Partition function of an Ising spin glass on a random cubic graph

Spins σ = ±1 on sites a to h have H = −ΣJσσ′ over 12 bonds.
J = 1: ag, ef, fh
J = −1: ab, ac, be, bh, cd, cg, df, dh, eg
Bound ln Z at kT = 2.

Bounds are rounded outwards (lower ones down, upper ones up), and the gaps between them come from the printed numbers.

As a trial state, keep only the tree ag, bh, cd, cg, df, ef, fh. Correlations multiply along it, with t = tanh(1/2) = 0.4621, so the other bonds' J⟨σσ⟩ are: ab via gcdfh, −t⁶; ac via g, t²; be via hf, t³; dh via f, t²; eg via fdc, t⁴. Gibbs–Bogoliubov adds (2t² + t³ + t⁴ − t⁶)/T to 8 ln 2 + 7 ln cosh(1/2), so ln Z ≥ 6.666. Retuning the tree's correlations gives 6.865, with fh moving most, to 0.77.

If a random tree contains each bond with probability ρ, then H is the mean of tree models with couplings J/ρ, and convexity bounds ln Z from above. With the two trees
ag, be, cd, cg, df, dh, eg
ab, ac, bh, cd, ef, eg, fh
equally likely, ln Z ≤ 8 ln 2 + 5 ln cosh(1) + 2 ln cosh(1/2) ≤ 7.955. Over all 336 spanning trees, ρ is the effective resistance: 15/28 on ag, fh; 185/336 on ac, cg, df, dh; 4/7 on be; 209/336 on ab, bh, ef, eg; 2/3 on cd. That gives 7.860.

Any n sites can hold Σρ ≤ n − 1, and within that limit the best ρ evens out |J|/ρ. The densest part is the whole graph, with Σ|J| = 12 for seven tree bonds. So ln Z ≤ 8 ln 2 + 7 ln cosh(6/7) ≤ 7.853, whatever the signs.

Splitting Z by the relative signs of some spins merges them into one, which feels the sum of their fields. Each line bounds one branch's ln Z with its own best ρ, after any constant ΣJσσ′/T among the merged spins.
a = e: field −2b − c + f; 7 ln 2 + ln cosh(1) + 4 ln cosh(7/8) + ln cosh(1/2) ≤ 6.7743
a = −e: field −c − f + 2g; 7 ln 2 + 2 ln cosh(1) + 3 ln cosh(5/6) + ln cosh(1/2) ≤ 6.7793
a = e = d: field −2b − 2c − h; 6 ln 2 + 3 ln cosh(1) + 2 ln cosh(1/2) ≤ 5.701
a = e = −d: field −2b + 2f + h; 6 ln 2 + 3 ln cosh(7/6) + ln cosh(1/2) ≤ 5.978
a = −e = d: field −2c − 2f + 2g − h; 6 ln 2 + 2 ln cosh(5/4) + 2 ln cosh(1) + ln cosh(1/2) ≤ 6.419
a = −e = −d: field 2g + h; 6 ln 2 + ln cosh(1) + 4 ln cosh(1/2) ≤ 5.074
a = e = d = h: field −3b − 2c + f; −1/2 + 5 ln 2 + ln cosh(3/2) + ln cosh(1) + 2 ln cosh(1/2) ≤ 4.4952
a = e = d = −h: field −b − 2c − f; 1/2 + 5 ln 2 + ln cosh(1) + 3 ln cosh(1/2) ≤ 4.7599
a = e = −d = h: field −3b + 3f; 1/2 + 5 ln 2 + 2 ln cosh(3/2) + ln cosh(1/2) ≤ 5.7968
a = e = −d = −h: field −b + f; −1/2 + 5 ln 2 + 3 ln cosh(1/2) ≤ 3.3261
a = −e = d = h: field −b − 2c − f + 2g; −1/2 + 5 ln 2 + 2 ln cosh(5/4) + 2 ln cosh(1/2) ≤ 4.4775
a = −e = d = −h: field b − 2c − 3f + 2g; 1/2 + 5 ln 2 + ln cosh(3/2) + 2 ln cosh(5/4) + ln cosh(1/2) ≤ 6.2128
a = −e = −d = h: field −b + f + 2g; 1/2 + 5 ln 2 + ln cosh(1) + 3 ln cosh(1/2) ≤ 4.7599
a = −e = −d = −h: field b − f + 2g; −1/2 + 5 ln 2 + ln cosh(1) + 3 ln cosh(1/2) ≤ 3.7599
The table sums Z over these branches and those of further splits, giving each its own retuned tree for the lower bound. The spins are picked greedily for the upper bound, in an untimed search. Gaps are relative to ln Z − 8 ln 2, which by enumeration is 1.612.
spins merged | ln Z ≥ | ln Z ≤ | gap | time
ae | 7.017 | 7.470 | 28% | 0.08 s
aed | 7.128 | 7.291 | 10% | 0.09 s
aedh | 7.153 | 7.178 | 1.6% | 0.05 s
aedhc | 7.157 | 7.158 | 0.062% | 0.02 s

Of two rings of 3 bonds, none is frustrated; of two rings of 4 bonds, abeg is frustrated. Enumeration gives the levels −10 (×2), −8 (×6), −6 (×12), −4 (×28), … and ln Z = 7.157. Bethe's choice ρ = 1 gives 6.987, which the bounds already show to be too low. At other temperatures, without branching, ln Z is bounded as follows.
T | tree ≥ | exact | reweighted ≤
8 | 5.60 | 5.64 | 5.71
4 | 5.80 | 5.95 | 6.17
1 | 11.02 | 11.14 | 12.92
1/2 | 20.74 | 20.75 | 24.71